Two electrons in LiH₂³⁺, with neighbouring nuclei 0.6 bohr apart

Nuclei of charges 3, 1 and 1 are fixed in that order on a line, 0.6 bohr apart. In atomic units and in the continuum, an electron has h = −∇²/2 − Σ Zₖ/rₖ. Bound the lowest level E of H = h₁ + h₂ + 1/r₁₂.

Final and intermediate bounds are rounded outwards (lower ones down, upper ones up). Gaps come from the printed bounds.

1. The united atom. Sharing the kinetic energy and the repulsion as 3/5, 1/5, 1/5 makes H an average of ions of charge 5. Their bare ground state has ⟨r₁₂⟩ = 7/16, so Bazley's projection gives E ≥ −25 + min(16/7, 75/8) = −159/7 ≥ −22.72.

2. The two lowest levels e₁ and e₂ of h. With K = (κ² − ∇²)/2, each 1/rₖ is K/κ on e^(−κrₖ) and at most K/(2κ) on its K-orthogonal complement (Coulomb Sturmians). In K's inner product their normalized overlap is S = (1 + κd)e^(−κd) at distance d. So h's nth level is at least −κ²/2 if Σ Zₖ + λₙ ≤ 2κ, where λₙ is the nth largest eigenvalue of SₖₗZₗ.
At κ = 4.09, S is at most 0.2969 (d = 0.6) and 0.0437 (d = 1.2), and λ₁ is at most the largest row sum with the weights 1, 0.43, 0.12:
nucleus 1: 3 + 0.43·0.2969 + 0.12·0.0437 ≤ 3.133
nucleus 2: 1 + (3.12·0.2969)/0.43 ≤ 3.155
nucleus 3: 1 + (0.43·0.2969 + 3·0.0437)/0.12 ≤ 3.157
As 5 + 3.157 ≤ 2·4.09, e₁ ≥ −4.09²/2 ≥ −8.37.
At κ = 3.22, S, rounded up by less than 0.001, is 0.425 and 0.103, and by interlacing λ₂ is at most the largest absolute row sum after removing nucleus 1:
nuclei 2 and 3: 1 + 0.425 = 1.425
As 5 + 1.425 ≤ 2·3.22, e₂ ≥ −5.19. Without repulsion, E ≥ −2·8.37 = −16.74.

3. Projecting on the unknown orbital. With Δ = e₂ − e₁, the dipole sum rule limits each coordinate's variance in h's ground state to 1/(2Δ), so ⟨r₁₂⟩ ≤ √(3/Δ) for two electrons in it. Bazley's bound 2e₁ + min(√(Δ/3), Δ) rises with both levels, so their lower bounds may stand in.
E ≥ −2·8.37 + min(√(3.18/3), 3.18) ≥ −15.72.

4. A trial state. Put both electrons in e^(−s) at nucleus 1, with s = 2.8r. Its kinetic energy is (1/2)·2.8², its self-repulsion is (5/8)·2.8, and its potential is 2.8·v(s), with v = 1/s − (1/s + 1)e^(−2s).
Charge 3 at the centre: v = 1.
Charge 1 at distance 0.6: s = 1.68 and v ≥ 0.53982.
Charge 1 at distance 1.2: s = 3.36 and v ≥ 0.29605.
So E ≤ 2.8² − 5.6·(3 + 0.53982 + 0.29605) + (5/8)·2.8 ≤ −11.89.

Result: −15.72 ≤ E ≤ −11.89. Relative to the trial state's total binding, 11.89, the gaps are 91.1% (united atom), 40.8% (no repulsion) and 32.2% (sum rule). A Gaussian basis gives e₁ ≈ −7.06 and e₂ ≈ −3.63 (uncertified), with which step 3 would give −13.05.

Second case. Nuclei of charges 3, 1 and 1 are fixed in that order on a line, 1.4 bohr apart.

1. The united atom. As in the last case.

2. The two lowest levels e₁ and e₂ of h.
At κ = 4.02, S is at most 0.0239 (d = 1.4) and 0.0002 (d = 2.8), and λ₁ is at most the largest row sum with the weights 1, 0.036, 0.01:
nucleus 1: 3 + 0.036·0.0239 + 0.01·0.0002 ≤ 3.001
nucleus 2: 1 + (3.01·0.0239)/0.036 ≤ 2.999
nucleus 3: 1 + (0.036·0.0239 + 3·0.0002)/0.01 ≤ 1.147
As 5 + 3.001 ≤ 2·4.02, e₁ ≥ −4.02²/2 ≥ −8.09.
At κ = 3.04, S, rounded up by less than 0.001, is 0.075 and 0.002, and by interlacing λ₂ is at most the largest absolute row sum after removing nucleus 1:
nuclei 2 and 3: 1 + 0.075 = 1.075
As 5 + 1.075 ≤ 2·3.04, e₂ ≥ −4.63. Without repulsion, E ≥ −2·8.09 = −16.18.

3. Projecting on the unknown orbital.
E ≥ −2·8.09 + min(√(3.46/3), 3.46) ≥ −15.11.

4. A trial state. Put both electrons in e^(−s) at nucleus 1, with s = 2.7r. Its kinetic energy is (1/2)·2.7², its self-repulsion is (5/8)·2.7, and its potential is 2.7·v(s), with v = 1/s − (1/s + 1)e^(−2s).
Charge 3 at the centre: v = 1.
Charge 1 at distance 1.4: s = 3.78 and v ≥ 0.26389.
Charge 1 at distance 2.8: s = 7.56 and v ≥ 0.13227.
So E ≤ 2.7² − 5.4·(3 + 0.26389 + 0.13227) + (5/8)·2.7 ≤ −9.36.

Result: −15.11 ≤ E ≤ −9.36. Relative to the trial state's total binding, 9.36, the gaps are 143% (united atom), 72.9% (no repulsion) and 61.4% (sum rule). A Gaussian basis gives e₁ ≈ −5.59 and e₂ ≈ −2.88 (uncertified), with which step 3 would give −10.23.

Third case. Nuclei of charges 3, 1 and 1 are fixed in that order on a line, 2 bohr apart.

1. The united atom. As in the last case.

2. The two lowest levels e₁ and e₂ of h.
At κ = 4.01, S is at most 0.0030 (d = 2) and 0.0001 (d = 4), and λ₁ is at most the largest row sum with the weights 1, 0.01, 0.01:
nucleus 1: 3 + 0.01·0.0030 + 0.01·0.0001 ≤ 3.001
nucleus 2: 1 + (3.01·0.0030)/0.01 = 1.903
nucleus 3: 1 + (0.01·0.0030 + 3·0.0001)/0.01 = 1.033
As 5 + 3.001 ≤ 2·4.01, e₁ ≥ −4.01²/2 ≥ −8.05.
At κ = 3.01, S, rounded up by less than 0.001, is 0.018 and 0.001, and by interlacing λ₂ is at most the largest absolute row sum after removing nucleus 1:
nuclei 2 and 3: 1 + 0.018 = 1.018
As 5 + 1.018 ≤ 2·3.01, e₂ ≥ −4.54. Without repulsion, E ≥ −2·8.05 = −16.1.

3. Projecting on the unknown orbital.
E ≥ −2·8.05 + min(√(3.51/3), 3.51) ≥ −15.02.

4. A trial state. Put both electrons in e^(−s) at nucleus 1, with s = 2.7r. Its kinetic energy is (1/2)·2.7², its self-repulsion is (5/8)·2.7, and its potential is 2.7·v(s), with v = 1/s − (1/s + 1)e^(−2s).
Charge 3 at the centre: v = 1.
Charge 1 at distance 2: s = 5.4 and v ≥ 0.18516.
Charge 1 at distance 4: s = 10.8 and v ≥ 0.092592.
So E ≤ 2.7² − 5.4·(3 + 0.18516 + 0.092592) + (5/8)·2.7 ≤ −8.72.

Result: −15.02 ≤ E ≤ −8.72. Relative to the trial state's total binding, 8.72, the gaps are 161% (united atom), 84.6% (no repulsion) and 72.2% (sum rule). A Gaussian basis gives e₁ ≈ −5.25 and e₂ ≈ −2.42 (uncertified), with which step 3 would give −9.53.